Young-diagram inequalities for an SU(5) strip with three sites, four triangles and one square per cell

For each n ∈ ℤ, the sites aₙ, bₙ and cₙ have five states (colours), P swaps two sites, and

H = Σₙ [P(aₙ, bₙ) + P(aₙ, cₙ) + P(bₙ, cₙ) + P(cₙ, aₙ₊₁) + P(cₙ, bₙ₊₁) + P(aₙ, aₙ₊₁) + P(bₙ, bₙ₊₁)].

Bound the ground-state energy per cell, e, in exact rationals.

Bounds are rounded outwards (lower ones down, upper ones up), but values after ≈ are rounded to the nearest. The gap and percentages come from the printed bounds.

Averaged over n, let x = ⟨P(aₙ, bₙ)⟩, y = ⟨P(aₙ, cₙ) + P(bₙ, cₙ) + P(cₙ, aₙ₊₁) + P(cₙ, bₙ₊₁)⟩/4 and z = ⟨P(aₙ, aₙ₊₁) + P(bₙ, bₙ₊₁)⟩/2, so that e = x + 4y + 2z. A block here is two groups of sites, with one coupling inside each and one between them. The sum P(A) of all swaps in a group equals Σ(column − row) over the boxes of its Young diagram, which has at most five rows and is written by row lengths. The swaps across are P(A; B) = P(A ∪ B) − P(A) − P(B), and α⊗β → γ gives the diagrams of A, B and A ∪ B. A block's lowest level, averaged over its images under the lattice's symmetries, is a linear inequality on the means, and a linear program combines these.

Single bonds give x ≥ −1, y ≥ −1 and z ≥ −1, so e ≥ −1 − 4 − 2 = −7. Such blocks of three, four or five gain nothing in x, y and z alone.

Blocks of up to six sites:
- 2P(a₁, b₁; c₁) − P(a₁, b₁) is least for [11]⊗[1] → [111], at 2(−3 + 1) − (−1) = −3, tied with [2]⊗[1] → [21], so −x + 4y ≥ −3.
- P(a₁, c₁, b₂, c₂, a₃; a₂) is least for [2111]⊗[1] → [21111], at −9 + 5 = −4, so x + 2y + 2z ≥ −4 (the last optimum had −5).
- 2P(a₁, a₂; c₁) − P(a₁, a₂) is least for [11]⊗[1] → [111], at 2(−3 + 1) − (−1) = −3, tied with [2]⊗[1] → [21], so 4y − z ≥ −3.
Then e = (1/7)(−x + 4y) + (8/7)(x + 2y + 2z) + (2/7)(4y − z) ≥ −3/7 − 32/7 − 6/7 = −41/7 ≈ −5.8571. An optimal point is x = −5/7, y = −13/14, z = −5/7.

Bring in the uncoupled p = ⟨P(aₙ, bₙ₊₁) + P(bₙ, aₙ₊₁)⟩/2 and q = ⟨P(aₙ, cₙ₊₁) + P(bₙ, cₙ₊₁) + P(cₙ, aₙ₊₂) + P(cₙ, bₙ₊₂)⟩/4, which must cancel in the end:
- 3P(b₁, a₂, c₂; b₂) − P(b₁, a₂, c₂) is least for [111]⊗[1] → [1111], at 3(−6 + 3) − (−3) = −6, tied with [21]⊗[1] → [211] and [3]⊗[1] → [31], so 3x + 2y + 3z − p − q ≥ −6.
- P(b₁, c₁, a₂, c₂; a₁, b₂) − P(a₁, b₂) is least for [1111]⊗[2] → [21111], at (−9 + 6 − 1) − 1 = −5, tied with [211]⊗[11] → [21111], [211]⊗[2] → [2211] and [22]⊗[2] → [222], so 2x + 3y + 2z − p + q ≥ −5.
- P(a₁, a₂, b₂; b₁, c₁, c₂) is least for [111]⊗[21] → [21111], at −9 + 3 − 0 = −6, tied with [21]⊗[111] → [21111], so x + 5y + z + p + q ≥ −6.
- 2P(b₁, c₂; b₂) − P(b₁, c₂) is least for [11]⊗[1] → [111], at 2(−3 + 1) − (−1) = −3, tied with [2]⊗[1] → [21], so 2y + 2z − q ≥ −3.
- 2P(b₁, a₂; c₁) − P(b₁, a₂) is least for [11]⊗[1] → [111], at 2(−3 + 1) − (−1) = −3, tied with [2]⊗[1] → [21], so 4y − p ≥ −3.
Then e = (7/94)(3x + 2y + 3z − p − q) + (19/94)(2x + 3y + 2z − p + q) + (35/94)(x + 5y + z + p + q) + (1/2)(2y + 2z − q) + (9/94)(4y − p) ≥ −21/47 − 95/94 − 105/47 − 3/2 − 27/94 = −515/94 ≈ −5.4787. An optimal point is x = −89/94, y = −40/47, z = −53/94, p = −19/47, q = 8/47.

All two-group blocks of up to six among seven consecutive sites (ordered a₁, b₁, c₁, a₂, …), with 9 unknowns, stay at −515/94. The uncoupled p and q were picked with hindsight, by trying subsets of the means in this program's certificate.

From above, take products of antisymmetrized blocks. A swap is −1 inside one, and between blocks its mean is the chance of equal colours. Periods of 1, 2, 3 and 4 cells were searched.
- Single sites, repeated every two cells: give colour 1 to a₁, b₂, colour 2 to b₁, a₂ and colour 3 to c₁, c₂. Then x = 0, y = 0 and z = 0, so e ≤ 0.
- Pairs, repeated every four cells: antisymmetrize b₁c₁ in colours {1, 2}, a₂b₂ in colours {3, 4}, c₂a₃ in colours {1, 5}, b₃c₃ in colours {2, 3}, a₄b₄ in colours {1, 4} and c₄a₅ in colours {3, 5}. Then x = (2×0 − 2×1)/4 = −1/2, y = (−4×1 + 12×0)/16 = −1/4 and z = (4×1/4 + 4×0)/8 = 1/8, so e ≤ −5/4 = −1.25.
- Up to five sites, repeated every three cells: antisymmetrize a₁b₁c₁a₂b₂ in a singlet and c₂a₃b₃c₃ in colours {1, 2, 3, 4}. Then x = −1, y = (−8×1 + 4×1/5)/12 = −3/5 and z = (−2×1 + 4×1/5)/6 = −1/5, so e ≤ −19/5 = −3.8.

Numerically, weighted clusters of 7 sites certify e ≥ −5.016 (0.1 s for the best cluster tried), and a matrix-product state of bond dimension 32 certifies e ≤ −4.12599 (28 s). The gap between the rational bounds −515/94 and −19/5 is 1.68, about 30% of the best upper bound's depth below the infinite-temperature energy of 1.4.

The matrix-product state has x = −0.941, y = −0.648, z = −0.296, p = −0.127 and q = 0.267 (uncertified).

With coupling J on the z bonds, e = x + 4y + 2Jz. Leaving out the uncoupled pairs, the inequalities above give:

J | optimal x, y, z | e ≥
0 to 3/4 | −1, −9/10, −3/5 | −23/5 − (6/5)J
3/4 to 4/3 | −5/7, −13/14, −5/7 | −31/7 − (10/7)J
4/3 to 4 | −1/3, −5/6, −1 | −11/3 − 2J